Lehmann's bounds on two ¹Σ⁺ levels of BLiH⁷⁺ (line, R = 0.8 bohr)

Two electrons move in the continuum around fixed nuclei: Li, B and H lie on a line in that order, with spacing R, where R = 0.8. In atomic units Ĥ = h₁ + h₂ + 1/r₁₂, with h = −∇²/2 − 3/r_Li − 5/r_B − 1/r_H. Energies omit the nuclear repulsion, 5/0.8 + 15/0.8 + 3/1.6 = 26.875. The point group is C∞v, of whose rotations about the z axis only multiples of 45° are used to sort the states. In the sector ¹Σ⁺ (totally symmetric), the levels are E₀ ≤ E₁ ≤ …, with each multiplet counted once. Enclose the lowest few together.

Energy bounds are rounded outwards (lower ones and ρ down, upper ones up), and certified gaps are rounded up. The height above E₀ and its percentage come from the printed bounds.

The states of h below −1.95 are counted by the eigenvalues above 1 of its Birman–Schwinger kernel. Expanding that in 1950 Sturmians, with a bound on the rest, shows that eigenvalue number 31 is at most 0.967, so there are only 30: 10×σ + 6×π + 3×δ + φ. Gaussian orbitals |i⟩ approximate those, and 3×σ + 2×π more allow for correlation. Bounds on their residuals prove h ≥ Σ eᵢ|i⟩⟨i| − 1.95(1 − P), where P projects on all 37. These are the main ones used below, with their radius about the centre of charge, their mean inverse distance from each kind of centre (which shows where they sit) and their e:

orbital | √⟨r²⟩ | ⟨1/r_Li⟩ | ⟨1/r_B⟩ | ⟨1/r_H⟩ | e
1σ | 0.382 | 1.34 | 4.93 | 1.21 | −17.583
2σ | 0.731 | 3.22 | 1.58 | 0.75 | −10.681
3σ | 1.07 | 0.80 | 1.55 | 1.81 | −6.823
4σ | 1.1 | 1.24 | 1.15 | 0.96 | −5.159
5σ | 1.6 | 1.12 | 0.87 | 0.58 | −4.451
6σ | 2.1 | 0.50 | 0.79 | 0.80 | −3.383

Without repulsion a configuration has its bare energy, the sum of its e. A state with an electron outside P is only known to lie above −17.583 − 1.95 = −19.533, a ceiling on every bound from these orbitals. Bazley's projection restores part of the repulsion: by Cauchy–Schwarz, 1/r₁₂ is at least the operator that is (Q r₁₂ Q)⁻¹ on a set Q of configurations and 0 elsewhere, so that replacement lowers every level.

Alone in Q, a configuration is lifted by 1/⟨r₁₂⟩, which is less than its true ⟨1/r₁₂⟩, while the others stay at their bare energies. The lowest few are:

sector | configuration | bare | ⟨r₁₂⟩ | bare + 1/⟨r₁₂⟩ | ⟨1/r₁₂⟩
¹Σ⁺ | (1σ)² | −17.583 − 17.583 = −35.166 | 0.4467 | −32.93 | 3.07
¹Σ⁺ | 1σ 2σ | −17.583 − 10.681 = −28.264 | 0.8023 | −27.02 | 1.65
¹Σ⁺ | 1σ 3σ | −17.583 − 6.823 = −24.406 | 0.9576 | −23.36 | 1.47
¹Σ⁺ | 1σ 4σ | −17.583 − 5.159 = −22.742 | 1.116 | −21.85 | 1.14
¹Σ⁺ | 1σ 5σ | −17.583 − 4.451 = −22.034 | 1.585 | −21.40 | 0.864
¹Σ⁺ | (2σ)² | −10.681 − 10.681 = −21.362 | 0.6907 | −19.91 | 2.03
¹Σ⁺ | 1σ 6σ | −17.583 − 3.383 = −20.966 | 1.917 | −20.44 | 0.751

That projection supplies a ρ ≤ Eₙ. Take the lowest n Ritz functions ψ of K correlated Gaussians, with upper bounds λ and residuals r = (Ĥ − λ)ψ. If their matrix of (Ĥ − x)(Ĥ − ρ) has k negative eigenvalues, then at least k levels lie between x and ρ, so Eₙ₋ₖ > x. That is Lehmann's bound. Even with half its kinetic energy, h is certified to stay above −32. So with T the electrons' kinetic energy and any s > 0, Ĥ + c ≥ (T + s)/2 for c = 64 + s/2. Dividing the product by Ĥ + c gives a weighted bound, in which (ρ + c)μ takes the place of ‖r‖² when x is near λ, for a certified μ ≥ 2⟨r|(T + s)⁻¹|r⟩. For comparison, "one by one" estimates the gap from applying that to single functions from the top down, each taking as its ρ the better of the result for the level above and Bazley's bound on it.

¹Σ⁺ has 13·14/2 (σ⊗σ) + 8·9/2 (π⊗π) + 3·4/2 (δ⊗δ) + 1·2/2 (φ⊗φ) = 134 configurations. With Q made from the lowest orbitals:

orbitals | size of Q | E₀ ≥ | E₁ ≥ | E₂ ≥
1 | 1 | −32.928 | −28.264 | −24.406
2 | 3 | −32.872 | −26.952 | −24.406
4 | 4 | −32.861 | −26.951 | −24.406
5 | 7 | −32.802 | −26.948 | −23.303
7 | 16 | −32.784 | −26.894 | −23.297
13 | 22 | −32.778 | −26.890 | −23.295
18 | 47 | −32.759 | −26.884 | −23.246
30 | 83 | −32.746 | −26.871 | −23.230
32 | 106 | −32.711 | −26.802 | −23.218
37 | 134 | −32.528 | −26.768 | −23.110

Take n = 2, ρ = −23.11, s = 20 and c = 74. In brackets is each Ritz value's gap to its weighted lower bound, with both rounded outwards:

K | λ₀ | λ₁ | seconds
8 | −32.061 (1.988) | −26.393 (5.461) | 0.3
16 | −32.217 (0.439) | −26.580 (1.973) | 0.7
32 | −32.242 (0.102) | −26.639 (0.391) | 1.3
64 | −32.249 (0.011) | −26.652 (0.053) | 3.4
128 | −32.24970 (0.00098) | −26.6535 (0.0047) | 11
256 | −32.249768 (0.000094) | −26.65367 (0.00047) | 40

At K = 256, the certified gaps compare with the estimates from the matrix's diagonal alone:

level | ‖r‖²/(ρ − λ) | unweighted gap | μ(ρ + c)/(ρ − λ) | weighted gap | one by one
E₀ | 3.52/9.139768 ≈ 0.39 | 0.39 | 1.67×10⁻⁵·50.89/9.139768 ≈ 9.3×10⁻⁵ | 0.000094 | 0.00014
E₁ | 3.98/3.54367 ≈ 1.1 | 1.2 | 3.20×10⁻⁵·50.89/3.54367 ≈ 0.00046 | 0.00047 | 0.00046

level | leading configurations (uncertified) | best enclosure | height above E₀
E₀ | (1σ)² 98% | [−32.249862, −32.249768] | —
E₁ | 1σ 2σ 98% | [−26.65414, −26.65367] | [5.595628, 5.596192] (±0.0050%)